Local energies of the spin-(½, 1) Ising bond-alternating chain with single-ion anisotropy and a field along x

Each cell n ∈ ℤ has spins aₙ and bₙ of lengths ½ and 1 (ħ = 1), and

H = Σₙ [aᶻₙbᶻₙ + 0.25 bᶻₙaᶻₙ₊₁ + (bᶻₙ)² − aˣₙ − bˣₙ].

Bound the ground-state energy per cell, e, by Barta's inequality with Jastrow functions.

Bounds are rounded outwards (lower ones down, upper ones and ⟨H⟩ up), but values after ≈ are rounded to the nearest. Gaps come from the printed bounds.

No off-diagonal element in the z basis is positive. The ground state is then nonnegative, so for any ψ > 0, e is an average of the local energy Hψ/ψ per cell over configurations, and at least its minimum. For spins of length s and z component m, put ψ = φ Π √binomial(2s, s + m). A step from m to m ± 1 then contributes s ∓ m in place of a square root. A pattern lists the sites in the order a₁, b₁, a₂, … and repeats. In patterns, +, 0 and − are m = 1, 0 and −1.

For φ = 1 the local energy is 0.125 on ↑+, −1.5 on ↑0, −1.125 on ↑−, −0.6875 on ↑+↑0, −1.3125 on ↑0↑− and −1.1875 on ↑0↓+, and a search of all patterns finds nothing lower than −1.5.

For φ = Πₙ u^((bᶻₙ)²), lowering aᶻₙ multiplies φ by 1; lowering bᶻₙ, by u^(−2bᶻₙ + 1) (with the values before the move).

pattern | local energy | at u = 5/6
↑+ | 1.125 − u⁻¹ | −0.0750
↑0 | −0.5 − u | −1.3333
↑− | −0.125 − u⁻¹ | −1.3250
↑+↑0 | 0.3125 − 0.5(u⁻¹ + u) | −0.7042
↑0↑− | −0.3125 − 0.5(u⁻¹ + u) | −1.3292

Each piece of the local energy depends on at most two consecutive spins, so a configuration is a path through overlapping words, and the lowest is a cycle. The table shows a few, including the lowest from a search of them all, the pattern ↑0, so e ≥ −4/3 ≈ −1.3333.

For φ = Πₙ u^(2 aᶻₙbᶻₙ) v^((bᶻₙ)²) w^(2 bᶻₙaᶻₙ₊₁), lowering aᶻₙ multiplies φ by u^(−2bᶻₙ) w^(−2bᶻₙ₋₁); lowering bᶻₙ, by u^(−2aᶻₙ) v^(−2bᶻₙ + 1) w^(−2aᶻₙ₊₁).

pattern | local energy | at u = 5/6, v = 9/14, w = 17/18
↑+ | 1.625 − 0.5u⁻²w⁻² − u⁻¹v⁻¹w⁻¹ | −1.1587
↑0 | −0.5 − 0.5(u⁻¹vw⁻¹ + uvw) | −1.1614
↑− | 0.375 − uv⁻¹w − 0.5u²w² | −1.1590
↑+↑0 | 0.8125 − 0.25(u⁻² + u⁻¹vw⁻¹ + w⁻² + uvw) − 0.5u⁻¹v⁻¹w⁻¹ | −1.1467
↑0↑−↓0↓+ | 0.3125 − 0.25(u⁻¹vw⁻¹ + w⁻² + uvw + u²) − 0.5uv⁻¹w⁻¹ | −1.1584

With words of three spins, the search finds no cycle below the pattern ↑0, so e ≥ −1.1614.

A matrix-product state of bond dimension 8 gives e ≤ −1.146926. Each row below optimizes one factor for every product of z components of its type and of even degree. Distances count places in the order above. The factors printed above were simplified, so a row of the same type can do better. A gap is the distance to −1.146926 as a fraction of that bound's depth below the infinite-temperature energy of 2/3.

products | factors | e ≥ | gap | some lowest patterns | ⟨H⟩ in ψ | time
one site | 1 | −1.330 | 10% | ↓+, ↓0 | −1.075 | 0.01 s
pairs, distance ≤ 1 | 3 | −1.161 | 0.78% | ↑+, ↑0, ↓+ | −1.14669 | 0.02 s
pairs, distance ≤ 2 | 5 | −1.1498 | 0.16% | ↑0, ↓+, ↓0 | −1.14690 | 0.03 s
pairs, distance ≤ 3 | 7 | −1.1494 | 0.14% | ↑0, ↓0, ↑0↑− | −1.14690 | 0.08 s
pairs, distance ≤ 4 | 9 | −1.1493 | 0.13% | ↑0, ↓0, ↑0↑− | −1.14690 | 0.1 s
pairs, distance ≤ 5 | 11 | −1.1493 | 0.13% | ↑0, ↓0, ↑0↑− | not computed | 0.6 s
degree ≤ 4, distance ≤ 2 | 9 | −1.14793 | 0.055% | ↑0, ↑−, ↓+ | −1.14692 | 0.07 s
degree ≤ 4, distance ≤ 3 | 19 | −1.14713 | 0.011% | ↑0, ↑−, ↓+ | −1.146926 | 0.3 s

So local energies and that state give −1.14713 ≤ e ≤ −1.146926. The lower bound comes from the optimized factors of the row “degree ≤ 4, distance ≤ 3”, by a separate certificate that is not printed. For comparison, locally translation-invariant density matrices on five spins give e ≥ −1.146941 (0.07 s), a gap of 0.000015, which is 14 times narrower than the 0.000204 of local energies. Altogether, with those density matrices, −1.146941 ≤ e ≤ −1.146926.